Closed-form bounds for a C₁₄H₁₄ hydrocarbon with one hexagon in the Hubbard model

The molecule is C₁₄H₁₄, with the SMILES C=CC(=C)C1=CC(=C)C(=C)C(=C)C1=C. Its 14 carbons, numbered in that order, have one π orbital each, and the 14 bonds are 1–2–3–4, 5–6–7–8, 9–10, 11–12, 13–14, 3–5, 5–13, 7–9, 9–11 and 11–13. The Hamiltonian is H = −t Σ hᵢⱼ + U Σ nᵢ↑nᵢ↓, where hᵢⱼ = Σσ (c†ᵢσ cⱼσ + h.c.) hops along a bond. Here t = 1 and U = 12, so energies are in units of t.

We bracket E₀, the lowest energy of this finite lattice model with 14 π electrons, from the bond graph and its spectrum. Working figures are rounded, while bounds come from interval arithmetic.

Bounds are rounded outwards (lower ones down, upper ones up), and working figures to the nearest. Gaps and percentages come from the printed bounds, and a percentage after “at least” is rounded down.

The graph is bipartite, with the seven atoms 1, 3, 6, 8, 9, 12 and 13 on one sublattice and seven on the other, so by Lieb's theorem the ground state has spin 0. Its adjacency matrix A has no zero eigenvalues, and the eigenvalues are ±x, where y = x² solves y⁷ − 14y⁶ + 71y⁵ − 164y⁴ + 177y³ − 83y² + 16y − 1 = 0. So x = 2.4049, 1.8794, 1.5321, 1.2293, 0.6728, 0.5028 and 0.3473. Dropping the repulsion gives E₀ ≥ −2Σx ≥ −17.138.

Langer and Mattis's bound splits H − 42 by spin, into two copies of Tσ + 3Σsᵢ(nᵢσ − ½), where Tσ is one spin's hopping and sᵢ = 2nᵢ,−σ − 1 = ±1 is conserved. With s the diagonal matrix of those signs, each is at least −½tr√(A² + 9 − 3(As + sA)). Changing sign on one sublattice reverses only the last term, so by concavity it can be dropped:
E₀ ≥ 42 − tr√(A² + 9) ≈ 42 − 2(3.8449 + 3.5401 + 3.3686 + 3.2421 + 3.0745 + 3.0418 + 3.0200) = −4.2640, and the certified bound is E₀ ≥ −4.265.

Counting closed walks avoids the eigenvalues. From tr A² = 28, Jensen's inequality gives E₀ ≥ 42 − 14√(2 + 9) ≥ −4.433. The graph has 14 bonds, 20 two-bond paths, 26 three-bond paths, six three-armed stars and one 6-cycle, so tr A⁴ = 2×14 + 4×20 = 108 and tr A⁶ = 2×14 + 12×20 + 6×26 + 12×6 + 12×1 = 508. The Gauss rule with these moments of y = x² has nodes at the roots of 91y² − 511y + 320, 0.7180 and 4.8973, with weights 9.7056 and 4.2944. It can only overestimate √(y + 9), whose fourth derivative is negative, so E₀ ≥ −4.266, which recovers 99% of the 0.168 that Jensen lost.

For upper bounds, let the two spins fill the negative levels of −A with opposite staggered potentials ±Δ. At Δ = 5.8, with ω = √(x² + Δ²), each eigenvalue ±x contributes −x²/ω to the hopping energy and Δ/ω to the total staggered moment.

x | eigenvalues | ω | x²/ω | Δ/ω
2.4049 | 2 | 6.2788 | 0.9211 | 0.9237
1.8794 | 2 | 6.0969 | 0.5793 | 0.9513
1.5321 | 2 | 5.9989 | 0.3913 | 0.9668
1.2293 | 2 | 5.9288 | 0.2549 | 0.9783
0.6728 | 2 | 5.8389 | 0.0775 | 0.9933
0.5028 | 2 | 5.8218 | 0.0434 | 0.9963
0.3473 | 2 | 5.8104 | 0.0208 | 0.9982

The hopping energy is −4.5766, and the moment per atom is m = 0.97256. Each atom's double occupancy is (1 − mᵢ²)/4, and uneven moments only lower the total, so this spin-density wave's repulsion is at most 42(1 − m²) ≈ 2.2733, and E₀ ≤ −2.303. A self-consistent unrestricted determinant reaches −2.310, with |n↑ − n↓| = 0.99 (1, 4, 8, 10, 12, 14), 0.97 (2, 6) and 0.96 (3, 5, 7, 9, 11, 13) on the atoms in brackets.

A product of singlets puts the two-electron ground state on 1–2, 3–4, 5–6, 7–8, 9–10, 11–12 and 13–14 (6 − √40 = −0.32456 each). The other seven bonds average to zero, so E₀ ≤ −2.271.

With the unrestricted determinant, −4.265 ≤ E₀ ≤ −2.310, a gap of 85% of that state's binding energy from separate atoms. A matrix-product state of bond dimension 200 reaches −3.104, so at least 40% of that gap is on the upper side. Redoing the closed-form constructions at other U, with Δ retuned (to 0, the free determinant, for U ≤ 1), gives:

U | E₀ ≥ | ≤ spin-density wave | ≤ product of singlets | gap to the best of these
0.5 | −15.522 | −15.387 | −12.358 | 0.88%
1 | −14.156 | −13.637 | −10.930 | 3.8%
2 | −11.992 | −10.261 | −8.652 | 17%
4 | −9.062 | −6.319 | −5.798 | 43%
8 | −5.884 | −3.403 | −3.304 | 73%
16 | −3.315 | −1.737 | −1.723 | 91%